Closed-form bounds for 1-vinylnaphthalene in the Hubbard model

The molecule is C₁₂H₁₀, with the SMILES C=Cc1cccc2ccccc12. Its 12 carbons, numbered in that order, have one π orbital each, and the 13 bonds are 1–2–…–12, 3–12 and 7–12. The Hamiltonian is H = −t Σ hᵢⱼ + U Σ nᵢ↑nᵢ↓, where hᵢⱼ = Σσ (c†ᵢσ cⱼσ + h.c.) hops along a bond. Here t = 1 and U = 3, so energies are in units of t.

We bracket E₀, the lowest energy of this finite lattice model with 12 π electrons, from the bond graph and its spectrum. Working figures are rounded, while bounds come from interval arithmetic.

Bounds are rounded outwards (lower ones down, upper ones up), and working figures to the nearest. Gaps and percentages come from the printed bounds, and a percentage after “at least” is rounded down.

The graph is bipartite, with the six atoms 1, 3, 5, 7, 9 and 11 on one sublattice and six on the other, so by Lieb's theorem the ground state has spin 0. Its adjacency matrix A has no zero eigenvalues, and the eigenvalues are ±x, where y = x² solves y⁶ − 13y⁵ + 61y⁴ − 132y³ + 137y² − 63y + 9 = 0. So x = 2.3649, 1.7321, 1.4693, 1 (twice) and 0.4985. Dropping the repulsion gives E₀ ≥ −2Σx ≥ −16.130.

At half filling the repulsion equals 1.5Σ(nᵢ − 1)². Give each atom all of its repulsion and half of each hop. Its d neighbours act as one orbital with hopping √d/2, so that star's lowest energy is 0.75 − √(0.5625 + d). With one of degree 1, eight of degree 2 and three of degree 3, E₀ ≥ −0.5000 − 8×0.8508 − 3×1.1375 = −10.7189.

Langer and Mattis's bound splits H − 9 by spin, into two copies of Tσ + 0.75Σsᵢ(nᵢσ − ½), where Tσ is one spin's hopping and sᵢ = 2nᵢ,−σ − 1 = ±1 is conserved. With s the diagonal matrix of those signs, each is at least −½tr√(A² + 0.5625 − 0.75(As + sA)). Changing sign on one sublattice reverses only the last term, so by concavity it can be dropped:
E₀ ≥ 9 − tr√(A² + 0.5625) ≈ 9 − 2(2.4810 + 1.8875 + 1.6496 + 2×1.2500 + 0.9006) = −9.8374, and the certified bound is E₀ ≥ −9.838.

For upper bounds, let the two spins fill the negative levels of −A with opposite staggered potentials ±Δ. At Δ = 0.9, with ω = √(x² + Δ²), each eigenvalue ±x contributes −x²/ω to the hopping energy and Δ/ω to the total staggered moment.

x | eigenvalues | ω | x²/ω | Δ/ω
2.3649 | 2 | 2.530 | 2.211 | 0.356
1.7321 | 2 | 1.952 | 1.537 | 0.461
1.4693 | 2 | 1.723 | 1.253 | 0.522
1.0000 | 4 | 1.345 | 0.743 | 0.669
0.4985 | 2 | 1.029 | 0.241 | 0.875

The hopping energy is −13.456, and the moment per atom is m = 0.5920. Each atom's double occupancy is (1 − mᵢ²)/4, and uneven moments only lower the total, so this spin-density wave's repulsion is at most 9(1 − m²) ≈ 5.846, and E₀ ≤ −7.610. A self-consistent unrestricted determinant reaches −7.646, with |n↑ − n↓| = 0.77 (1), 0.62 (2), 0.60 (4, 6), 0.59 (8, 11), 0.57 (5, 9, 10), 0.50 (3), 0.47 (12) and 0.46 (7) on the atoms in brackets.

The free determinant Φ can also be mixed with Σ(nᵢ↑ − ½)(nᵢ↓ − ½)Φ. Φ's bond orders pᵢⱼ = (sign A)ᵢⱼ are 0.899 (1–2), 0.425 (2–3), 0.656 (3–4), 0.504 (3–12), 0.621 (4–5), 0.712 (5–6), 0.550 (6–7), 0.555 (7–8), 0.524 (7–12), 0.723 (8–9), 0.607 (9–10), 0.717 (10–11) and 0.570 (11–12). Before rounding, they have Σp⁴ = 2.440 over all pairs and Σp³ = 3.453 over bonds. By Wick's theorem the new state has norm² v = (12 + 2×2.440)/16 = 1.055, and lies (16.130 + 2×3.453)/(4v) = 5.459 above Φ. This two-state mixture has about −7.130 + 2.7295 − √(2.7295² + 9v), and gives E₀ ≤ −8.516.

A product of singlets puts the six-electron ground state on the hexagon {3, 4, 5, 6, 7, 12} (at most −4.4333) and the two-electron one on 1–2, 8–9 and 10–11 (1.5 − √6.25 = −1.0000 each). The other four bonds average to zero, so E₀ ≤ −7.433.

With the two-state mixture, −9.838 ≤ E₀ ≤ −8.516, a gap of 16% of that state's binding energy from separate atoms. A Lanczos vector over 853,776 determinants reaches −9.034, so at least 39% of that gap is on the upper side. The ground state is also a trial state at any other U′, with energy E₀ + (U′ − 3)D, where D = Σ⟨nᵢ↑nᵢ↓⟩. Langer and Mattis's bound is −13.476 at U′ = 1 and −6.756 at U′ = 6, so (−6.756 + 9.034)/3 ≤ D ≤ (−9.034 + 13.476)/2. The mean double occupancy D/12 therefore lies between 0.063 and 0.186.